Temple and Lehmann bounds for a Coulomb potential with a Gaussian core in two dimensions, |m| = 1

In the continuum in two dimensions, H = −½∇² + V(r) in atomic units, with V(r) = −1/r + 2e^(−0.25r²). Bound the lowest level E with |m| = 1, using N-term polynomials in r times r^(3/2) e^(−0.2r) or in r² times r^(3/2) e^(−0.0175r²) as reduced radial functions. Errors are relative to the binding energy.

Bounds are rounded outwards (lower ones down, upper ones up), and Temple's parameter ρ is rounded down. Errors and the gap come from the printed numbers.

Temple's bound, E ≥ ⟨H⟩ − σ²/(ρ − ⟨H⟩) with σ² = ⟨H²⟩ − ⟨H⟩², follows from (H − E)(H − ρ) ≥ 0. It needs a ρ above ⟨H⟩ and no higher than the rest of this sector's spectrum. Interval arithmetic shows V + 0.375/r² ≥ −0.04882 + 0.00443118/sinh²(0.13r) − 0.213383625 sech²(0.13r). That Pöschl–Teller potential, a constant plus ½[α²s(s − 1)/sinh²(αr) − α²b(b + 1) sech²(αr)] with α = 0.13, s = 1.38 and b = 4.55, adds ½[−α²(b − s − 2n)²] to that constant for n nodes. It therefore has its second level at −0.04882 + ½[−(0.13·1.17)²] ≈ −0.06039, so take ρ = −0.061. For reference, node counting gives −0.1062168 < E < −0.1062167. The tables give the N-term Ritz upper bound, that state's variance and Temple bound, and Lehmann's lower bound. Brackets give errors from the middle of the node count's interval.

For u = r^(3/2) e^(−0.2r), Hu/u = −0.7/r − 0.02 + 2e^(−0.25r²). ⟨1/r⟩ = 2/15 ≈ 0.13333333 and ⟨e^(−0.25r²)⟩ ≈ 0.012647887, so ⟨H⟩ ≈ −0.0880376. The square is 0.49/r² + 0.028/r + 0.0004 − 2.8e^(−0.25r²)/r − 0.08e^(−0.25r²) + 4e^(−0.5r²), so ⟨H²⟩ ≈ 0.01306667 + 0.00373333 + 0.00040000 − 0.01838356 − 0.00101183 + 0.01667954 ≈ 0.01448415 and σ² ≈ 0.006734. Temple subtracts 0.006734/0.02704 ≈ 0.2490.
With u normalized and ru added, the matrices of 1, H and H² are S ≈ [[1, 10], [10, 125]], H ≈ [[−0.0880376, −0.84145], [−0.84145, −8.84447]] and G ≈ [[0.0144841, 0.0826924], [0.0826924, 0.734692]]. From the unrounded entries, Ritz's equation is λ² + 0.120807λ + 0.00282432 ≈ 0. Lehmann's bound, the best Temple bound in the span, is the root below ρ of det(G − ρH − λ(H − ρS)), here λ² − 0.0909292λ − 0.0386036 ≈ 0.
N | Ritz | its σ² | its Temple bound | Lehmann
1 | −0.088 (17%) | 0.00673 | −0.338 (218%) | −0.338 (218%)
2 | −0.089 (16%) | 0.0100 | −0.447 (321%) | −0.157 (48%)
3 | −0.0934 (12%) | 0.004586 | −0.235 (121%) | −0.125 (18%)
4 | −0.0993 (6.5%) | 0.00204 | −0.153 (44%) | −0.123 (16%)
6 | −0.1046 (1.5%) | 0.00205 | −0.152 (43%) | −0.122 (15%)
8 | −0.1048 (1.3%) | 0.00262 | −0.165 (55%) | −0.118 (11%)
At N = 8 (2.2 s), the Ritz state's innermost 1% of probability carries 88% of σ², and its outermost 1% carries under 1%.

For u = r^(3/2) e^(−0.0175r²), Hu/u = −1/r + 0.07 − 0.0006125r² + 2e^(−0.25r²). ⟨1/r⟩ = √14 √π/40 ≈ 0.165798, ⟨r²⟩ = 400/7 ≈ 57.1429 and ⟨e^(−0.25r²)⟩ = 49/3249 ≈ 0.0150816, so ⟨H⟩ ≈ −0.100635. The square is 1/r² − 0.14/r + 0.0049 + 0.001225r − 0.00008575r² + 0.00000037515625r⁴ − 4e^(−0.25r²)/r + 0.28e^(−0.25r²) − 0.00245r²e^(−0.25r²) + 4e^(−0.5r²), so ⟨H²⟩ ≈ 0.0350000 − 0.0232117 + 0.0049000 + 0.0087044 − 0.0049000 + 0.0018375 − 0.0285413 + 0.0042228 − 0.0002593 + 0.0171194 ≈ 0.0148718 and σ² ≈ 0.004744. Temple subtracts 0.004744/0.03963 ≈ 0.1197.
Adding r²u gives S ≈ [[1, 57.1429], [57.1429, 4897.96]], H ≈ [[−0.100635, −5.89395], [−5.89395, −391.031]] and G ≈ [[0.0148718, 0.627602], [0.627602, 37.9829]]. From the unrounded entries, Ritz's equation is λ² + 0.128834λ + 0.00282522 ≈ 0. Lehmann's is λ² − 0.0347904λ − 0.0240481 ≈ 0.
N | Ritz | its σ² | its Temple bound | Lehmann
1 | −0.1006 (5.3%) | 0.00474 | −0.221 (108%) | −0.221 (108%)
2 | −0.1008 (5.1%) | 0.00416 | −0.206 (94%) | −0.139 (31%)
3 | −0.1008 (5.1%) | 0.00396 | −0.201 (89%) | −0.139 (31%)
4 | −0.1019 (4.1%) | 0.00306 | −0.177 (67%) | −0.126 (19%)
6 | −0.1037 (2.4%) | 0.00189 | −0.148 (39%) | −0.121 (14%)
8 | −0.1049 (1.2%) | 0.00107 | −0.130 (22%) | −0.117 (10%)
At N = 8 (0.1 s), the Ritz state's innermost 1% of probability carries 49% of σ², and its outermost 1% carries 5%. The node count's ρ = −0.0491 would take Lehmann's bound to −0.10678 (0.53%).

With ρ = −0.061, the tables give at best −0.117 ≤ E ≤ −0.1049, a gap of 11%.